Charge transfer with three strictly correlated electrons on 9 sites of a square lattice

A finite lattice model has three electrons, at most one per site. The sites are A (1,0), B (2,0), C (0,1), D (1,1), E (0,2), F (1,2), G (0,3), H (1,3), J (1,4):

    A B
  C D
  E F
  G H
    J

The Coulomb pair energy 60/r is rounded to w = 60, 42, 30, 27, 21, 20, 19, 17, 15, 15 at squared distances r² = 1, 2, 4, 5, 8, 9, 10, 13, 16, 17. For 0 ≤ x ≤ 0.45 the mean occupations are ρ = A 0.05 + x, B 0.1, C 0.1 + x, D 0.2, E 0.3, F 0.45 − x, G 0.4, H 1 − x, J 0.4. A plan is a mixture of configurations (lists of occupied sites) with these means, and V(x) is the least mean repulsion of any plan.

The pair energies are
   B  C  D  E  F  G  H  J
A 60 42 60 27 30 19 20 15
B    27 42 21 27 17 19 15
C       60 60 42 30 27 19
D          42 60 27 30 20
E             60 60 42 27
F                42 60 30
G                   60 42
H                      60

Lower bounds. For a potential u on the sites, let c be the least of repulsion minus summed u over the 84 configurations. Averaging over a plan gives V(x) ≥ c + Σ u_i ρ_i(x), a line of slope u_A + u_C − u_F − u_H. Each u below is optimal at the stated x, and a configuration that attains c is in brackets.
1. At x = 0, u = (7, 0, 26, 26, 50, 71, 59, 95, 47) has c = 89 − 152 = −63 (AEH) and Σuρ = 192.5 − 133x, so V ≥ 129.5 − 133x.
2. At x = 0.45, u = (16, 0, 40, 38, 40, 40, 40, 39, 17) has c = 89 − 95 = −6 (ACH) and Σuρ = 104.2 − 23x, so V ≥ 98.2 − 23x.
3. Lines 1 and 2 cross at x ≈ 0.28, where u = (7, 0, 25, 25, 34, 46, 44, 61, 33) has c = 89 − 102 = −13 (AEH) and Σuρ = 130.55 − 75x, so V ≥ 117.55 − 75x.
4. Lines 1 and 3 cross at x ≈ 0.21, where u = (7, 0, 25, 25, 38, 59, 48, 74, 37) has c = 89 − 119 = −30 (AEH) and Σuρ = 153.8 − 101x, so V ≥ 123.8 − 101x.
5. Lines 2 and 3 cross at x ≈ 0.37, where u = (16, 0, 34, 32, 34, 44, 44, 59, 33) has c = 89 − 109 = −20 (ACH) and Σuρ = 130.4 − 53x, so V ≥ 110.4 − 53x.
6. Lines 1 and 4 cross at x ≈ 0.18, where u = (7, 0, 26, 26, 49, 70, 58, 94, 47) has c = 89 − 150 = −61 (AEH) and Σuρ = 190.35 − 131x, so V ≥ 129.35 − 131x.
7. Lines 3 and 4 cross at x ≈ 0.24, where u = (7, 0, 25, 25, 38, 50, 48, 65, 37) has c = 89 − 110 = −21 (AEH) and Σuρ = 140.75 − 83x, so V ≥ 119.75 − 83x.
8. Lines 2 and 5 cross at x ≈ 0.41, where u = (16, 0, 43, 41, 43, 44, 44, 47, 21) has c = 89 − 106 = −17 (ACH) and Σuρ = 119 − 32x, so V ≥ 102 − 32x.
9. Lines 4 and 6 cross at x ≈ 0.19, where u = (7, 0, 26, 26, 40, 61, 49, 76, 38) has c = 89 − 123 = −34 (AEH) and Σuρ = 158.4 − 104x, so V ≥ 124.4 − 104x.
10. Lines 2 and 8 cross at x ≈ 0.42, where u = (16, 0, 43, 41, 43, 43, 43, 45, 20) has c = 89 − 104 = −15 (ACH) and Σuρ = 115.75 − 29x, so V ≥ 100.75 − 29x.

Upper bounds. At both ends, and wherever the highest line changes, a plan attains it:
x = 0: 0.2 DGH + 0.2 EHJ + 0.2 FHJ + 0.15 FGH + 0.1 BEH + 0.05 AFH + 0.05 CFH + 0.05 CGH costs 0.2·117 + 0.2·129 + 0.2·150 + 0.15·162 + 0.1·82 + 0.05·110 + 0.05·129 + 0.05·117 = 129.5.
Lines 1 and 6, x = 0.15/2 = 0.075: 0.2 DGH + 0.2 EHJ + 0.125 AFH + 0.125 CGH + 0.125 FHJ + 0.1 BEH + 0.075 FGJ + 0.05 CFH costs 0.2·117 + 0.2·129 + 0.125·110 + 0.125·117 + 0.125·150 + 0.1·82 + 0.075·114 + 0.05·129 = 119.525.
Lines 6 and 9, x = 4.95/27 = 11/60: 13/60 CHJ + 0.2 AEH + 0.2 DGH + 11/60 FGJ + 0.1 BEH + 0.05 CFH + 1/30 AFH + 1/60 CGH costs (13/60)·106 + 0.2·89 + 0.2·117 + (11/60)·114 + 0.1·82 + 0.05·129 + (1/30)·110 + (1/60)·117 = 316/3.
Lines 9 and 4, x = 0.6/3 = 0.2: 0.2 AEH + 0.2 CHJ + 0.2 DGH + 0.15 FGJ + 0.1 BEH + 0.05 AFH + 0.05 CFJ + 0.05 CGH costs 0.2·89 + 0.2·106 + 0.2·117 + 0.15·114 + 0.1·82 + 0.05·110 + 0.05·91 + 0.05·117 = 103.6.
Lines 4 and 7, x = 4.05/18 = 0.225: 0.2 AEH + 0.2 DGH + 0.175 CHJ + 0.125 CFJ + 0.1 BEH + 0.1 FGJ + 0.075 AGH + 0.025 CGH costs 0.2·89 + 0.2·117 + 0.175·106 + 0.125·91 + 0.1·82 + 0.1·114 + 0.075·99 + 0.025·117 = 101.075.
Lines 7 and 3, x = 2.2/8 = 0.275: 0.2 AEH + 0.175 CFJ + 0.125 AGH + 0.125 CHJ + 0.1 BEH + 0.1 DGH + 0.1 DGJ + 0.075 CGH costs 0.2·89 + 0.175·91 + 0.125·99 + 0.125·106 + 0.1·82 + 0.1·117 + 0.1·89 + 0.075·117 = 96.925.
Lines 3 and 5, x = 7.15/22 = 0.325: 0.3 AEH + 0.2 DGJ + 0.125 CFJ + 0.125 CGH + 0.1 BCH + 0.075 AGH + 0.075 CHJ costs 0.3·89 + 0.2·89 + 0.125·91 + 0.125·117 + 0.1·73 + 0.075·99 + 0.075·106 = 93.175.
Lines 5 and 8, x = 8.4/21 = 0.4: 0.3 AEH + 0.2 DGJ + 0.15 ACH + 0.15 CGJ + 0.1 BCH + 0.05 CFJ + 0.05 CGH costs 0.3·89 + 0.2·89 + 0.15·89 + 0.15·91 + 0.1·73 + 0.05·91 + 0.05·117 = 89.2.
Lines 8 and 10, x = 1.25/3 = 5/12: 17/60 AEH + 0.2 CGJ + 11/60 ACH + 11/60 DGJ + 0.1 BCH + 1/60 CFG + 1/60 CFJ + 1/60 DEH costs (17/60)·89 + 0.2·91 + (11/60)·89 + (11/60)·89 + 0.1·73 + (1/60)·114 + (1/60)·91 + (1/60)·114 = 266/3.
Lines 10 and 2, x = 2.55/6 = 0.425: 0.275 AEH + 0.2 ACH + 0.2 CGJ + 0.175 DGJ + 0.1 BCH + 0.025 CFG + 0.025 DEJ costs 0.275·89 + 0.2·89 + 0.2·91 + 0.175·89 + 0.1·73 + 0.025·114 + 0.025·89 = 88.425.
x = 0.45: 0.25 ACH + 0.25 AEH + 0.2 CGJ + 0.15 DGJ + 0.05 BCG + 0.05 BCH + 0.05 DEJ costs 0.25·89 + 0.25·89 + 0.2·91 + 0.15·89 + 0.05·74 + 0.05·73 + 0.05·89 = 87.85.
Mixing neighbouring plans attains it in between, so V is exact throughout. Its greatest sag below its end-to-end chord is 7.6, and relative to that the largest gap was 60% with 2 lines, 14% with 3 or 4, 3.6% with 5 or 6, 1.8% with 7, 0.59% with 8 and 0.22% with 9.

At a kink two potentials are optimal, so their difference stops a combination of counts n from fluctuating:
x | slope | in every optimal plan
0.075 | −133 → −131 | n(EFGH) = 2
11/60 | −131 → −104 | n(ABCD) − n(H) = 0
0.2 | −104 → −101 | n(AB) − n(EFH) = −1
0.225 | −101 → −83 | n(FH) = 1
0.275 | −83 → −75 | n(ABCD) = 1
0.325 | −75 → −53 | 9n(AC) + 7n(D) − 2n(FH) = 7, and also n(ACD) = 1
0.4 | −53 → −32 | 3n(CDE) − 4n(HJ) = −1
5/12 | −32 → −29 | 2n(H) + n(FGJ) = 2
0.425 | −29 → −23 | n(AB) − n(H) = 0
For any bias b between −131 and −104, V(x) − bx is least at x = 11/60.